Anticommuting sets for six Pauli strings on four qubits

Each site has a spin ½ with Pauli matrices X, Y, Z, and a string is a product of these. Enclose the lowest eigenvalue E₀ of
  (a) H = −3X₁X₃ + 3Y₁Y₃ − 2Y₁Z₄ + X₂X₃ − 3Y₃Z₄ + 3Z₃Y₄
  (b) H = 3X₁X₃ + 4Y₁Y₃ − 3Y₁Z₄ + 2X₂X₃ − 2Y₃Z₄ + 3Z₃Y₄
  (c) H = −X₁X₃ + Y₁Y₃ + Y₁Z₄ + X₂X₃ − Y₃Z₄ + Z₃Y₄

Bounds are rounded outwards (lower ones down, upper ones up). Percentages come from the rounded numbers as printed.

(a) Giving each term its own lowest eigenvalue, E₀ ≥ −15. These terms anticommute:
  X₁X₃ with Y₁Z₄, Y₃Z₄, Z₃Y₄
  Y₁Y₃ with X₂X₃, Z₃Y₄
  Y₁Z₄ with Z₃Y₄
  X₂X₃ with Y₃Z₄, Z₃Y₄
A sum Σ aP of mutually anticommuting strings squares to Σ a², so it is at least −√(Σ a²). Splitting the terms into such groups,
  −3X₁X₃ − 3Y₃Z₄ ≥ −√(9 + 9) = −3√2
  X₂X₃ + 3Y₁Y₃ + 3Z₃Y₄ ≥ −√(1 + 9 + 9) = −√19
  −2Y₁Z₄ ≥ −2
and E₀ ≥ −2 − 3√2 − √19 ≥ −10.6016.

Putting a = ⟨P⟩ gives Σ⟨P⟩² ≤ 1 on any such set. These inequalities can be added with weights, even where the sets overlap. The weighted sets
  4 × {X₁X₃, Y₃Z₄}
  3 × {X₁X₃, Y₁Z₄, Z₃Y₄}
  4 × {Y₁Y₃, X₂X₃, Z₃Y₄}
add up to 7⟨X₁X₃⟩² + 4⟨Y₁Y₃⟩² + 3⟨Y₁Z₄⟩² + 4⟨X₂X₃⟩² + 4⟨Y₃Z₄⟩² + 7⟨Z₃Y₄⟩² ≤ 11. By Cauchy–Schwarz, with each squared coupling divided by its coefficient in that sum,
  ⟨H⟩² ≤ 11·(9/7 + 9/4 + 4/3 + 1/4 + 9/4 + 9/7) = 7997/84,
so E₀ ≥ −9.7572.

For an upper bound, take these blocks side by side (unnormalized, with Z = 1 on ↑):
  6|↑↑↑⟩ + (5 − 4i)|↑↑↓⟩ + (−2 + 2i)|↑↓↑⟩ − 3|↑↓↓⟩ − 3|↓↑↑⟩ + (−2 + 2i)|↓↑↓⟩ + (5 − 4i)|↓↓↑⟩ + 6|↓↓↓⟩ on sites 1, 3 and 4, with ⟨X₃⟩ = −27/47, ⟨X₁X₃⟩ = 36/47, ⟨Y₁Y₃⟩ = −24/47, ⟨Y₁Z₄⟩ = −2/47, ⟨Y₃Z₄⟩ = 24/47, ⟨Z₃Y₄⟩ = −30/47
  |↑⟩ + |↓⟩ on site 2, with ⟨X₂⟩ = 1
A term's mean is the product of its parts' means in the blocks. This gives ⟨H⟩ = −3·(36/47) + 3·(−24/47) − 2·(−2/47) − 27/47 − 3·(24/47) + 3·(−30/47) = −365/47 ≤ −7.7659.

Hence −9.7572 ≤ E₀ ≤ −7.7659, a gap of 26% of the trial energy's depth below the spectrum's mean (at 0). Numerically (uncertified) E₀ ≈ −7.8146, so the lower bound has 98% of the slack.

(b) Term by term, E₀ ≥ −17. Grouping the terms,
  3X₁X₃ − 3Y₁Z₄ ≥ −√(9 + 9) = −3√2
  2X₂X₃ + 4Y₁Y₃ + 3Z₃Y₄ ≥ −√(4 + 16 + 9) = −√29
  −2Y₃Z₄ ≥ −2
and E₀ ≥ −2 − 3√2 − √29 ≥ −11.6279.

The weighted sets
  2 × {X₁X₃, Y₃Z₄}
  3 × {X₁X₃, Y₁Z₄, Z₃Y₄}
  4 × {Y₁Y₃, X₂X₃, Z₃Y₄}
add up to 5⟨X₁X₃⟩² + 4⟨Y₁Y₃⟩² + 3⟨Y₁Z₄⟩² + 4⟨X₂X₃⟩² + 2⟨Y₃Z₄⟩² + 7⟨Z₃Y₄⟩² ≤ 9. By Cauchy–Schwarz,
  ⟨H⟩² ≤ 9·(9/5 + 16/4 + 9/3 + 4/4 + 4/2 + 9/7) = 4122/35,
so E₀ ≥ −10.8523.

For an upper bound, take these blocks side by side:
  (2 − i)|↑↑↑⟩ + 2|↑↑↓⟩ + (−6 + 4i)|↑↓↑⟩ − 7|↑↓↓⟩ + 7|↓↑↑⟩ + (6 − 4i)|↓↑↓⟩ − 2|↓↓↑⟩ + (−2 + i)|↓↓↓⟩ on sites 1, 3 and 4, with ⟨X₃⟩ = −6/11, ⟨X₁X₃⟩ = −46/55, ⟨Y₁Y₃⟩ = −38/55, ⟨Y₁Z₄⟩ = 3/11, ⟨Y₃Z₄⟩ = 2/55, ⟨Z₃Y₄⟩ = −26/55
  |↑⟩ + |↓⟩ on site 2, with ⟨X₂⟩ = 1
This gives ⟨H⟩ = 3·(−46/55) + 4·(−38/55) − 3·(3/11) + 2·(−6/11) − 2·(2/55) + 3·(−26/55) = −477/55 ≤ −8.6727.

Hence −10.8523 ≤ E₀ ≤ −8.6727, a gap of 25% of the trial energy's depth below the spectrum's mean (at 0). Numerically E₀ ≈ −8.6924, so the lower bound has over 99% of the slack.

(c) Term by term, E₀ ≥ −6. Grouping the terms,
  −X₁X₃ + Y₁Z₄ ≥ −√(1 + 1) = −√2
  X₂X₃ + Y₁Y₃ + Z₃Y₄ ≥ −√(1 + 1 + 1) = −√3
  −Y₃Z₄ ≥ −1
and E₀ ≥ −1 − √2 − √3 ≥ −4.1463.

The weighted sets
  1 × {X₁X₃, Y₃Z₄}
  1 × {X₂X₃, Y₃Z₄}
  2 × {X₁X₃, Y₁Z₄, Z₃Y₄}
  2 × {Y₁Y₃, X₂X₃, Z₃Y₄}
add up to 3⟨X₁X₃⟩² + 2⟨Y₁Y₃⟩² + 2⟨Y₁Z₄⟩² + 3⟨X₂X₃⟩² + 2⟨Y₃Z₄⟩² + 4⟨Z₃Y₄⟩² ≤ 6. By Cauchy–Schwarz,
  ⟨H⟩² ≤ 6·(1/3 + 1/2 + 1/2 + 1/3 + 1/2 + 1/4) = 29/2,
so E₀ ≥ −√58/2 ≥ −3.8079.

For an upper bound, take these blocks side by side:
  6|↑↑↑⟩ + (−6 − i)|↑↑↓⟩ + (2 + 4i)|↑↓↑⟩ + (−3 + 3i)|↑↓↓⟩ + (3 − 4i)|↓↑↑⟩ + (−2 − 4i)|↓↑↓⟩ + (6 + i)|↓↓↑⟩ − 6|↓↓↓⟩ on sites 1, 3 and 4, with ⟨X₃⟩ = 106/229, ⟨X₁X₃⟩ = 112/229, ⟨Y₁Y₃⟩ = −176/229, ⟨Y₁Z₄⟩ = −172/229, ⟨Y₃Z₄⟩ = 192/229, ⟨Z₃Y₄⟩ = −100/229
  |↑⟩ − |↓⟩ on site 2, with ⟨X₂⟩ = −1
This gives ⟨H⟩ = −112/229 − 176/229 − 172/229 + (−1)·(106/229) − 192/229 − 100/229 = −858/229 ≤ −3.7467.

Hence −3.8079 ≤ E₀ ≤ −3.7467, a gap of 1.6% of the trial energy's depth below the spectrum's mean (at 0). Numerically E₀ ≈ −3.7588, so the lower bound has 80% of the slack.